Free energy of the three-species Widom–Rowlinson gas on the honeycomb lattice

The infinite honeycomb lattice has sites A and B in each cell (x,y). The bonds are A–B, A–B(−1,0), A–B(0,−1) and their translates, where a bare letter means cell 0. Each site is empty (0, with n = 0) or holds a particle a, b or c (n = 1). cᵢⱼ is 1 for two particles of different species and otherwise 0. The Boltzmann weight has a factor (1 − cᵢⱼ) for each bond and 2^nᵢ for each site. Z sums these weights on a box of N sites with free boundaries. Bound p = lim (ln Z)/N, which is −βf per site.

Bounds are rounded outwards (lower ones down, upper ones up). Gaps and percentages come from the printed numbers, unless stated otherwise.

Give the states 0, a, b, c independent probabilities (1, 0, 0, 0) on A; (1/7, 2/7, 2/7, 2/7) on B, which breaks no exclusion. By Gibbs–Bogoliubov, p is at least any state's entropy plus its mean log weight, here 0.6759 + (3/7) ln 2, so p ≥ 0.9729.

Order the sites by y, then x, then letter, and write the weight as a product of one factor W per site, which depends on that site and on a few earlier ones, its shield. Summing over the last site turns its W into a number R(shield), and so on backwards, so each site multiplies Z by between min R and max R. Moving a positive factor from some sites in one W to their translates in another leaves p unchanged, and can make R more even. Each site is numbered 0, and its shield 1, 2, … is the first k of its list, but always includes those before the semicolon, with which it interacts.
A: B(−1,0), B(0,−1); B(1,−1), B(2,−1), B(3,−1), B(−2,0), B(4,−1)
B: A; B(1,−1), B(−1,0), B(2,−1), B(3,−1), B(−2,0), B(4,−1)
Shield states are listed up to permuting the species. States that break an exclusion within the shield cannot occur, and are left out.

With nothing moved, only the sites that interact with site 0 matter.
A: W = (1 − c₀₁)(1 − c₀₂) · 2^n₀, so R(00) = 1 + 3×2 = 7, R(0a) = R(a0) = R(aa) = 1 + 2 = 3, R(ab) = 1.
B: W = (1 − c₀₁) · 2^n₀, so R(0) = 1 + 3×2 = 7, R(a) = 1 + 2 = 3.
Hence 1 × 3 ≤ e^(2p) ≤ 7 × 7, and 0.549 ≤ p ≤ 1.946.

At k = 1, move factors from 2 of A to 0 of B and 1 of B to 0 of A.
A: W = (1 − c₀₁)(1 − c₀₂) · 2^n₂, so R(00) = R(0a) = R(aa) = 4, R(a0) = R(ab) = 2.
B: W = (1 − c₀₁) · 2^n₁, and R = 4 always.
Hence 2 × 4 ≤ e^(2p) ≤ 4 × 4, and 1.039 ≤ p ≤ 1.387.

At k = 2, move factors from 1 of A to 0 of B; 2 of A to 0 of B; 1 of B to 0 of A and 1,2 of A to 0,2 of B.
A: W = (1 − c₀₁)(1 − c₀₂) · 2^n₀ · (19/9)^(n₁ − n₁n₂ + n₂) · (3/5)^n₀ · (11/5)^c₁₂, so R(00) = 1 + 3×6/5 = 23/5, and otherwise R = 209/45.
B: W = (1 − c₀₁) · 2^n₀ · (9/19)^(2n₀ − n₀n₂) · (5/3)^n₁ · (5/11)^c₀₂, so R(00) = 1 + 3×0.4488 ≈ 2.346, R(0a) = 1 + 0.947 + 2×0.431 = 2.809, R(a0) = 1.667 + 0.748 = 2.415, R(aa) = 1.667 + 1.579 = 3.246, R(ab) = 1.6667 + 0.7177 ≈ 2.384.
Hence, rounding outwards, 23/5 × 2.346 ≤ e^(2p) ≤ 209/45 × 3.246, and 1.189 ≤ p ≤ 1.357.

Next, arbitrary moved factors are optimized for each side separately, the lower one by a local search. The upper bound is then the Markov entropy decomposition, which replaces the entropy per site by that of a site given its shield. Gaps are relative to Δ ≈ 1.24, the midpoint of the best bounds.
k | shield states | p ≥ | p ≤ | gap/Δ | time
1 | 7 | 1.188 | 1.387 | 16% | 0.1 s
2 | 10 | 1.198 | 1.285 | 7.0% | 0.1 s
3 | 26 | 1.224 | 1.262 | 3.1% | 0.1 s
4 | 86 | 1.2344 | 1.2437 | 0.75% | 0.2 s
5 | 310 | 1.2357 | 1.2423 | 0.53% | 0.3 s
6 | 1,174 | 1.2372 | 1.2393 | 0.17% | 2 s
7 | 4,566 | 1.2375 | 1.2389 | 0.11% | 37 s

Adding B(2,−1) for A and B(2,−1) for B at k = 4 divides the gap by 4.1, while adding B(3,−1) for A and B(3,−1) for B at k = 5 removes 29% of it. The Bethe approximation, 1.2342, lies 0.27% of Δ below the best lower bound. At k = 5, the upper bound is 1.946 with nothing moved, 1.3863 with one-site factors, 1.2573 with pairs and 1.2423 with triples, as with all factors. Leaving one site that doesn't interact with site 0 out of a k = 5 shield raises the unrounded upper bound by these shares of Δ: for A, B(1,−1) 2.5%, B(2,−1) 0.28%, B(3,−1) under 0.001%; for B, B(1,−1) 11%, B(−1,0) 1.6%, B(2,−1) 1.6%, B(3,−1) 0.12%.

The local distribution that attains the k = 7 upper bound has, uncertified, ⟨nᵢ⟩ = 0.530, against 0.429 in the product state. With the weight 2^(nᵢ) changed to w^(nᵢ), w = 20/11 gives p ≤ 1.1891 and w = 11/5 gives p ≤ 1.2901. As p is convex in ln w, with slope ⟨nᵢ⟩, chords to p ≥ 1.2375 prove 0.507 ≤ ⟨nᵢ⟩ ≤ 0.552, averaged over sites. For the entropy s = p − ⟨nᵢ⟩ ln(2) that means 0.854 ≤ s ≤ 0.888, out of ln 4 = 1.386.